Two coupled potential curves

(a) A particle on the line with two internal states has H = −d²/dx² + [[V₁, C], [C, V₂]] (ħ²/2m = 1), with V₁ = 4x² + 2x, V₂ = 9x² and C = 3x. Enclose its lowest energy E₀.
(b) As in (a), with V₁ = 4x² + 4x.

Bounds are rounded outwards (lower ones down, upper ones up). Gaps and percentages come from the rounded numbers as printed.

(a) Each channel obeys −d²/dx² ≥ W′ − W² with a W of its own. So with Uᵢ = Vᵢ + Wᵢ′ − Wᵢ², H ≥ E if U₁ > E and (U₁ − E)(U₂ − E) ≥ C² everywhere.

Take W₁ = W₂ = 3x/2 + 1/2, and E = 1/3. Then
  U₁ − E = 7x²/4 + x/2 + 11/12 = (7/4)(x + 1/7)² + 37/42
  U₂ − E = 27x²/4 − 3x/2 + 11/12
  (U₁ − E)(U₂ − E) − C² = 189x⁴/16 + 3x³/4 − 47x²/24 − 11x/12 + 121/144 = (x − 1/3)²[(189/16)(x + 23/63)² + 979/1113] + (4/159)(x − 19/4)²
so E₀ ≥ 1/3 > 0.33.

Take W₁ = 3x/2 + 1/2 and W₂ = 3x/2 + 1/4, and E = 1/2. Then
  U₁ − E = 7x²/4 + x/2 + 3/4 = (7/4)(x + 1/7)² + 5/7
  U₂ − E = 27x²/4 − 3x/4 + 15/16
  (U₁ − E)(U₂ − E) − C² = 189x⁴/16 + 33x³/16 − 171x²/64 − 3x/32 + 45/64 = (x + 1/2)²[(189/16)(x − 26/63)² + 3779/5376] + (361/256)(x − 5/38)²
so E₀ ≥ 1/2 = 0.5.

Upper bound. Put exp(−a(x − bᵢ)²/2) in channel i, with overlap exp(−a(b₁ − b₂)²/4). For a = 2, b₁ = −1/2 and b₂ = −1, the channels' energies are 1 + 1 = 2 and 1 + 9/4 + 9 = 49/4, and their coupling is −9e^(−1/8)/4. So E₀ ≤ 57/8 − √((41/8)² + 81e^(−1/4)/16) < 1.63.

So 0.50 ≤ E₀ ≤ 1.63, a gap of 53% of the height above the lower adiabatic curve's minimum (2.15). Numerically (uncertified) E₀ ≈ 1.347. On the same scale the lower bounds 0.33 and 0.50 miss it by 47% and 39%, and the upper by 13%.

(b) Take W₁ = W₂ = 7x/4 + 3/4, and E = −1/3. Then
  U₁ − E = 15x²/16 + 11x/8 + 73/48 = (15/16)(x + 11/15)² + 61/60
  U₂ − E = 95x²/16 − 21x/8 + 73/48
  (U₁ − E)(U₂ − E) − C² = 1425x⁴/256 + 365x³/64 − 827x²/384 − 365x/192 + 5329/2304 = (1425/256)(x² + 146x/285 − 1/3)² + 11x²/114 + 61/36
so E₀ ≥ −1/3 > −0.34.

Take W₁ = 7x/4 + 1 and W₂ = x + 1/2, and E = −1/8. Then
  U₁ − E = 15x²/16 + x/2 + 7/8 = (15/16)(x + 4/15)² + 97/120
  U₂ − E = 8x² − x + 7/8
  (U₁ − E)(U₂ − E) − C² = 15x⁴/2 + 49x³/16 − 215x²/128 − 7x/16 + 49/64 = (x + 1/2)²[(15/2)(x − 71/240)² + 59483/284160] + (81/4736)(x − 17/3)²
so E₀ ≥ −1/8 > −0.13.

For a = 2, b₁ = −2/3 and b₂ = −2/3, the channels' energies are 1 + 1 − 8/9 = 10/9 and 1 + 9/4 + 4 = 29/4, and their coupling is −2. So E₀ ≤ 301/72 − √((221/72)² + 4) < 0.52.

So −0.13 ≤ E₀ ≤ 0.52, a gap of 31% of the height above the lower adiabatic curve's minimum (2.11). Numerically (uncertified) E₀ ≈ 0.481. On the same scale the lower bounds −0.34 and −0.13 miss it by 39% and 29%, and the upper by 1.8%.